Bose–Hubbard model on the two-sublattice bcc lattice at filling 1/2

Each site of the infinite two-sublattice bcc lattice (A sites at the corners of cubes and B sites at their centres) holds any number of bosons, n = b†b. An A site (1/2 of all) has 8 neighbours, and a B site has 8 neighbours.
H = −Σ_⟨ij⟩ K_ij + Σ u_i, with K_ij = b_i†b_j + h.c. and u = 6n(n − 1), to which B sites add 5n.
Bound e, the lowest energy per site at mean density ⟨n⟩ = 1/2.

Bounds and percentage ranges are rounded outwards (lower ends down, upper ends up). Gaps and other percentages come from the printed numbers.

Anderson's bound writes H as a sum of overlapping cluster Hamiltonians h, each at least its lowest level. A chemical potential handles the density: replacing u by v = u + n shifts e by 0.5. Each h conserves N = Σ n, so small N can be diagonalized (levels at or near the minimum are rounded down, to certified floors). For the tail of large N, h is bounded by a sum of one-site floors, since ±K_ij ≤ n_i + n_j.
A bond, from A to B, has h = −K₁₂ + (1/8)v₁ + (1/8)v₂. On |0, 2⟩, |1, 1⟩, |2, 0⟩ it is [3, −√2, 0; −√2, 7/8, −√2; 0, −√2, 7/4]. For N = 0…2 the lowest levels are 0, −0.6102, −0.555. For whole n the floor is 0.75n² − 1.625n ≥ 0.7n − 1.65 on A and 0.75n² − n ≥ 0.7n − 0.95 on B, so h ≥ 0.7N − 2.6, which is at least −0.5 from N = 3 on. So e ≥ −0.5 + 4 × (−0.6102) ≥ −2.941.

For the star of bonds around a B site, let h be u + 2.03n at the centre, plus the mean of u + 2.03n − 8K over its 8 neighbours. For N = 0…9 the lowest levels are 0, −0.772, −1.366, −1.804, −2.097, −2.2449, −2.2452, −2.088, −1.761, −1.247, and none is below −0.541 from there to N = 15. For whole n the floor is 6n² − 6.97n ≥ 1.2n − 2.17 on the centre and 0.75n² − 1.49625n ≥ 1.2n − 2.3925 on each of 8 tips, so h ≥ 1.2N − 21.31, which is at least −2.11 from N = 16 on. The stars add up to H with u replaced by u + 2.03n, so e ≥ −1.015 + 1/2 × (−2.2452) ≥ −2.138.

Trial states bound e from above. The best Gutzwiller product of one-site states that was found has probabilities P(0), P(1), … ≈ 0.441, 0.496, 0.061, 0.002, <0.001, … with |⟨b⟩| = 0.73 on A, and 0.654, 0.317, 0.028, 0.001, <0.001, … with |⟨b⟩| = 0.60 on B. From its unrounded amplitudes, on-site energy 1.527 and hopping −3.505 give e ≤ −1.978. Products of clusters of 2 sites, holding 1/8 of the bonds, give −1.982. Those of 4 sites, holding 1/4 of the bonds, give −1.986.

In the table, a cluster's bonds first have equal weights within a class, each with its share of its ends. Then each u, n and bond gets its own weight. The chemical potential is optimized for every entry. Sectors up to the listed N are certified one by one, on symmetric states, which hold the lowest level by Perron–Frobenius. Gaps from the reweighted bounds to −1.986 are relative to T = 3.50, the size of the hopping energy in the cluster product.
clusters | sites | N ≤ | states in the largest sector | e ≥ (equal) | e ≥ (reweighted) | gap | seconds
bonds | 2 | 24 | 25 | −2.941 | −2.941 | 27% | 0.1
4-rings | 4, 4, 4 | 6 | 30 | −2.440 | −2.440 | 13% | 0.2
stars | 9, 9 | 16 | 795 | −2.155 | −2.138 | 4.3% | 2

Once averaged over the lattice's symmetries, a state has the same ⟨n⟩, ⟨u⟩ and ⟨K⟩ throughout each class, and reweighting exploits that. The optimum of the equally weighted stars has these uncertified averages:
part | averages | its best share of the class's u or K
α: 1 A site of degree 8 | ⟨n⟩ = 0.66, ⟨u⟩ = 0.81 | <0.01
β: 8 B sites of degree 1 | ⟨n⟩ = 0.40, ⟨u⟩ = 2.32 | <0.01
8 bonds α–β | ⟨K⟩ = 0.95 | <0.01
γ: 1 B site of degree 8 | ⟨n⟩ = 0.36, ⟨u⟩ = 2.11 | 1.00
δ: 8 A sites of degree 1 | ⟨n⟩ = 0.58, ⟨u⟩ = 0.54 | 1.00
8 bonds γ–δ | ⟨K⟩ = 0.85 | 1.00
After reweighting, and leaving out any cluster whose bonds get almost no weight, ⟨u⟩ = 0.64 on A sites, ⟨u⟩ = 2.24 on B sites and ⟨K⟩ = 0.89 on bonds. Leaving the weights of n, of u or of the bonds unoptimized gives −2.151, −2.153 or −2.153. With all weights free, also making equivalent sites agree on every P(n) up to n = 4 adds nothing visible. Thus −2.138 ≤ e ≤ −1.986, and the Gutzwiller bound is too high by 0.22% to 4.6% of T.

With the hopping scaled by s, using reweighted stars:
s | e ≥ | Gutzwiller e ≤ | its largest |⟨b⟩|
1/4 | −0.066 | 0.001 | 0.02
1/2 | −0.516 | −0.394 | 0.66
3/4 | −1.275 | −1.132 | 0.72
5/4 | −3.052 | −2.874 | 0.74
3/2 | −3.992 | −3.798 | 0.74
2 | −5.906 | −5.694 | 0.74
As e is concave in s, the true hopping energy at s = 1 is at least (−5.906 + 1.986)/1 = −3.92 and at most (−1.986 + 0.516)/0.5 = −2.94.